First hole band in a continuum model of twisted bilayer MoSe₂ at 1.5°

Take a moiré period of 12.6 nm and a mass of 0.6 mₑ, rounded so that a wave p = (h, j), in reciprocal vectors 60° apart, costs 21|p|² = 21(h² + hj + j²) meV. Summing over g = (1, 0), (−1, 1), (0, −1), and with illustrative couplings, one valley's holes see −30 Σ cos(g·r + 128°) in layer 1 and −30 Σ cos(g·r − 128°) in layer 2. Tunnelling out of layer 2 multiplies by −18 Σ exp(iq·r), over q = (−1/3, −1/3), (2/3, −1/3), (−1/3, 2/3). Bloch vector k has p = k + G + K in layer 1 and k + G − K in layer 2, with K = (1/3, 1/3). G is any reciprocal vector. With bands E₁(k) ≤ E₂(k) ≤ …, bound the first one's width W and the gap Δ = min E₂ − max E₁, and test whether the band is topological.

Bounds not marked as approximate are rounded outwards (lower ones down, upper ones up), scaled squared distances up and margins down. Percentages and bounds on W and Δ come from the printed numbers.

The potential is at least −89.2 and the tunnelling at most 54 in norm, so H ≥ 21|p|² − 143.2. Using that on the waves beyond a cutoff, in the Schur complement, gives a lower matrix to set against Ritz's. At Γ and ±K, combine each wave with its turns by 120°, which takes (1, 0) to (−1, 1), and by 240°, weighted by 1, ωᵐ and ω²ᵐ, with ω = exp(2πi/3). H conserves this rotation index m, and the waves with |p|² ≤ 1/3 give these small matrices:

k | m | layer: diagonal entry | size of coupling | lowest level ≤ | with more waves
Γ | 0 | 1: 7 − 30 cos 128° ≈ 25.47; 2: 7 − 30 cos 128° ≈ 25.47 | 36 | −10.53 | [−21.92, −21.91]
Γ | 1 | 1: 7 − 30 cos 248° ≈ 18.24; 2: 7 − 30 cos 248° ≈ 18.24 | 18 | 0.24 | [−27.13, −27.12]
Γ | 2 | 1: 7 − 30 cos 8° ≈ −22.708; 2: 7 − 30 cos 8° ≈ −22.708 | 18 | −40.70 | [−52.50, −52.49]
K | 0 | 1: 7 − 30 cos 128° ≈ 25.47; 2: 0 | 18√3 | −20.94 | [−51.30, −51.29]
K | 1 | 1: 7 − 30 cos 8° ≈ −22.708 | – | −22.70 | [−51.12, −51.11]
K | 2 | 1: 7 − 30 cos 248° ≈ 18.24 | – | 18.24 | [−24.52, −24.51]

Inversion with the layers swapped gives −K the levels of K, with the same m. In the whole zone |k| ≤ 1/√3, and one lower matrix serves for all levels below −48 if the omitted waves lie higher:

waves | omitted waves at least | upper − lower for E₁ and E₂ at the corners
24 | 21(√(13/3) − 1/√3)² − 143.2 ≈ −96 | no bound
42 | 21(√(19/3) − 1/√3)² − 143.2 ≈ −64 | no bound
72 | 21(√(31/3) − 1/√3)² − 143.2 ≈ 3 | up to about 0.23
108 | 21(√(49/3) − 1/√3)² − 143.2 ≈ 109 | up to about 0.0026
180 | 21(√(76/3) − 1/√3)² − 143.2 ≈ 274 | up to about 4.0×10⁻⁶

The symmetry k → −k, the rotations and a mirror with complex conjugation leave 1/12 of the zone, a triangle with corners Γ = (0, 0), M = (1/2, 0) and K = (1/3, 1/3). Cut it into cells, and let μ ≤ E₁ be the lower matrix's least eigenvalue. For any point c, μ − 21|k − c|² is concave in k, so its least value at the corners bounds the whole cell. With rounded entries, four triangles give E₁ ≥ −52.71:

corners | μ there | c | 21 × squared distance to c | least difference
Γ, (1/4, 0), (1/12, 1/12) | −52.50, −52.20, −52.40 | (0.1, 0) | 0.21, 0.48, 0.13 | −52.71
(1/12, 1/12), (1/4, 0), (1/6, 1/6) | −52.40, −52.20, −52.11 | (0.13, 0.07) | 0.04, 0.23, 0.30 | −52.44
(1/6, 1/6), M, K | −52.11, −51.69, −51.30 | (0.29, 0.13) | 0.26, 0.71, 1.10 | −52.40
(1/4, 0), M, (1/6, 1/6) | −52.20, −51.69, −52.11 | (0.29, 0.07) | 0.20, 0.73, 0.27 | −52.42

From above, freeze each cell's lowest state at its centre. Its energy is convex in k, so the corners prove E₁ ≤ −50.69, as the worst cell keeps the better bound that the same test gave on a larger cell, from which it was cut:

corners | frozen state's energy there | bound kept from a larger cell
Γ, (1/4, 0), (1/6, 1/6) | −52.00, −52.04, −51.83 | –
(1/6, 1/6), (1/3, 1/12), K | −51.78, −51.69, −50.61 | −50.69 on (1/6, 1/6), M, K
(1/4, 0), M, (1/6, 1/6) | −52.02, −50.93, −51.81 | –
(1/3, 1/12), M, K | −51.61, −51.38, −50.71 | –

E₂ is bounded from below like E₁, after adding to the lower matrix a large multiple of the projector on the centre's lowest state, which has rank one. Conversely, E₁ ≤ −52.49928 at Γ, E₁ ≥ −51.29649 at K and E₂ ≤ −51.11381 at K, so Δ ≤ 0.18268 and W ≥ 1.20279. The slack is the distance to that, as a share of it. Now bisect the worst cell repeatedly, each half keeping its parent's bound if that is better. Here the corner values and distances aren't rounded.

triangles, at most | min E₁ ≥ | max E₁ ≤ | min E₂ ≥ | W ≤ | slack | time
4 | −52.70 | −50.69 | −51.43 | 2.01 | 67% | 0.8 s
16 | −52.500 | −51.245 | −51.132 | 1.255 | 4.3% | 3.5 s
64 | −52.49934 | −51.29648 | −51.11382 | 1.20286 | 0.0058% | 10 s

So 1.20279 ≤ W ≤ 1.20286 and 0.18266 ≤ Δ ≤ 0.18268 meV. The band is isolated, with Δ/W ≥ 0.15, and has m = 2, 0 and 0 at Γ, K and −K. Up to sign, their sum is the Chern number modulo 3, so it isn't zero.

As the phase varies from its 128°, these are the lowest state's m and the least margin by which it lies below the next:

phase | Γ | K | −K
10° | 0, by 42 | 0, by 42 | 0, by 42
40° | 0, by 36 | 0, by 37 | 0, by 37
70° | 0, by 19 | 0, by 21 | 0, by 21
100° | 2, by 2.9 | 0, by 0.43 | 0, by 0.43
130° | 2, by 3.0 | 0, by 0.18 | 0, by 0.18
160° | 2, by 6.0 | 0, by 0.76 | 0, by 0.76

So bands 1 and 2 touch at Γ between 70 and 100°.